Error bounds on the dipole moment μ_z of FOO

FOO lies in the yz plane, with z pointing from O to O′ and F on the +y side. It has F–O = 1.61 Å, O–O′ = 1.19 Å and ∠FOO′ = 111°. Ĥ is the Coulomb Hamiltonian of 15 electrons (10 more are frozen) in 10 orbitals: 6a′² 7a′² 8a′² 1a″² 9a′² 2a″² 10a′² 3a″¹ of Hartree–Fock (ROHF) in cc-pVDZ, and the 2 virtual combinations closest to the STO-3G space. Its rounded integrals define a finite-basis problem, not the continuum one. Energies are in mEh, with totals counted from E(ROHF) = −248.897 Eh. The spin-averaged Fock levels are 6a′ −1152 (48% on O), 7a′ −806 (51% on O′), 8a′ −791 (47% on O′), 1a″ −788 (75% on O), 9a′ −635 (95% on F), 2a″ −632 (92% on F), 10a′ −521 (46% on F), 3a″ −260 (79% on O′), 11a′ 85 (51% on O) and 12a′ 575 (52% on O′). Percentages are uncertified weights of orbitals on atoms and, below, of vectors in excitations i → a of the ROHF determinant (only the largest are listed).

ψ is the lowest of 1634 ²A″ states (in Cs), and A is the dipole moment μ_z, Σqz over all charges q, about the centre of nuclear charge (in D). Operators are projected on these states. Enclose ⟨A⟩ in ψ from the means E, a and standard deviations σ, Δ of Ĥ, A in trial states φ: configuration interaction truncated by excitation rank. A sharp floor under the second level may be used. Bounds are rounded outwards. Widths are taken from the printed bounds; other table entries, intermediate steps and diagnostics use unrounded values.

As an exception, ratios quoted in the text come from the printed numbers. Bounds on sin θ are rounded up, and the worst-case cos θ down.

The one-electron matrix of A has the rounded eigenvalues −6.26, −4.91, −4.84, −2.03, 0.83, 0.86, 2.2, 3.56, 3.6, 3.71, and the frozen electrons add 2.00. Filling the unrounded ones from either end with 8 up spins and 7 down spins gives A₋ = −22.8 ≤ A ≤ A₊ = 22.7. Shell by shell, ROHF gives 1.998 (frozen electrons) − 2×1.567 (6a′) − 2×2.081 (7a′) − 2×1.364 (8a′) − 2×0.001 (1a″) + 2×3.294 (9a′) + 2×3.228 (2a″) − 2×0.144 (10a′) − 3.711 (3a″) ≈ 1.02. The determinant's Δ² = 2×2.32² (7a′ → 12a′) + 2×2.27² (10a′ → 11a′) + 2.14² (1a″ → 3a″) + 2×0.706² (8a′ → 11a′) + 0.957² (2a″ → 3a″) + 2×0.540² (9a′ → 12a′) + … ≈ 5.38², and its σ² = 421² is 17% 7a′ 8a′ → 11a′ 12a′, 17% 10a′² → 11a′² and 13% 7a′ 1a″ → 3a″ 12a′. The second ²A″ level (72% 10a′ → 11a′), rounded down, is β = −13. A verified Cholesky factorization of Ĥ − β plus a rank-one term proves that only ψ lies below it (this step needs the whole matrix, and is not timed below).

Write ψ = φ cos θ + χ sin θ, with χ ⊥ φ. Any admixture of levels above β adds to the spread of φ's energy, so (Temple, Eckart) tan θ ≤ σ/(β − E), which for CISDT is 119.1/(−13 + 143.8): at worst, sin θ = 0.6733 and cos θ = 0.7393. If B ⪰ 0 has mean b in φ, Cauchy–Schwarz gives ⟨B⟩ ≥ ⟨ψ|B|φ⟩²/b ≥ (b cos θ − Δ sin θ)²/b for a positive bracket (Weinhold). Here a = 0.56 and Δ = 4.552. For B = A + 22.8 the bracket is 23.36×0.7393 − 4.552×0.6733 = 14.21, so ⟨A⟩ ≥ −22.8 + 14.21²/23.36 ≈ −14.2. For B = 22.7 − A the bracket is 22.14×0.7393 − 4.552×0.6733 = 13.30, so ⟨A⟩ ≤ 22.7 − 13.30²/22.14 ≈ 14.8.

The same steps for each trial state, with the milliseconds taken to find it, give:
φ | dimension | ms | E | σ | a | Δ | sin θ ≤ | lower | upper
ROHF | 1 | <0.1 | 0.0 | 421 | 1.018 | 5.38 | no bound, as E > β | – | –
CIS | 23 | 0.2 | −2.2 | 419 | 1.023 | 5.38 | no bound, as E > β | – | –
CISD | 198 | 1 | −132.6 | 168 | 0.80 | 4.68 | 0.815 | −18.7 | 19.1
CISDT | 736 | 24 | −143.8 | 119 | 0.56 | 4.55 | 0.674 | −14.2 | 14.8
CISDTQ | 1394 | 180 | −149.0 | 33.5 | 0.54 | 4.48 | 0.240 | −2.9 | 3.9

Every interval contains the ROHF value, 1.02, so the direction of the correlation shift is not decided. The sign of ⟨A⟩ is left open. The width at CISDTQ is 14 times 0.480, the distance from ROHF's 1.018 to the uncertified true 0.538.

Diagonalization (uncertified) gives E₀ = −149.34 and ⟨A⟩ = 0.538, and locates the slack. For some of the trial states, the table compares the bound on sin θ that an exact E₀ would allow with the true value, and then shows what the error χ is made of and how much it changes ⟨A⟩:
φ | E − E₀ | Eckart's √((E − E₀)/(β − E₀)) | true sin θ | χ | unsigned cosine of χ and (A − a)φ | linear term, sin 2θ ⟨χ, Aφ⟩ | ⟨A⟩ − a
CISDT | 5.5 | 0.21 | 0.052 | 79% quadruples | 0.035 | −0.016 | −0.019
CISDTQ | 0.38 | 0.053 | 0.012 | 89% 5-fold excitations | 0.060 | −0.0065 | −0.0062

At CISDTQ, the bound on sin θ is 20 times the truth: it allows for an error only 136 above E₀, while the root-mean-square excitation is 2760. For CISDTQ, (A − a)φ is 80% singles and χ mainly 5-fold excitations, and taking the two as parallel overstates the linear term 17-fold.

With CISDTQ's sin θ ≤ 0.240, other observables are bounded too:
observable | range | ROHF | a | Δ | lower | upper
spatial extent, Σr² over the 15 active electrons, about the centre of nuclear charge (in a₀²) | [70.6, 96] | 87 | 86.4 | 3.90 | 83.7 | 88.7
occupation of 11a′, the number of electrons in that orbital | [0, 2] | 0 | 0.25 | 0.603 | 0.03 | 0.62

Varying F–O, with new orbitals, CISDTQ gives:
F–O | β − E | σ | sin θ ≤ | range | a | Δ | lower | upper
1.40 Å | 212 | 20.8 | 0.0978 | [−21.5, 22.3] | 0.04 | 4.37 | −1.1 | 1.1
1.61 Å | 136 | 33.5 | 0.240 | [−22.8, 22.7] | 0.5 | 4.48 | −2.9 | 3.9
1.90 Å | 70 | 46.3 | 0.551 | [−24.7, 23.1] | 0.7 | 4.50 | −10.9 | 11.4
2.20 Å | 31 | 54.9 | 0.872 | [−26.7, 23.6] | 0.5 | 4.41 | −23.4 | 21.2
2.60 Å | 13 | 60.6 | 0.978 | [−29.4, 24.3] | 0.2 | 4.25 | −29.3 | A₊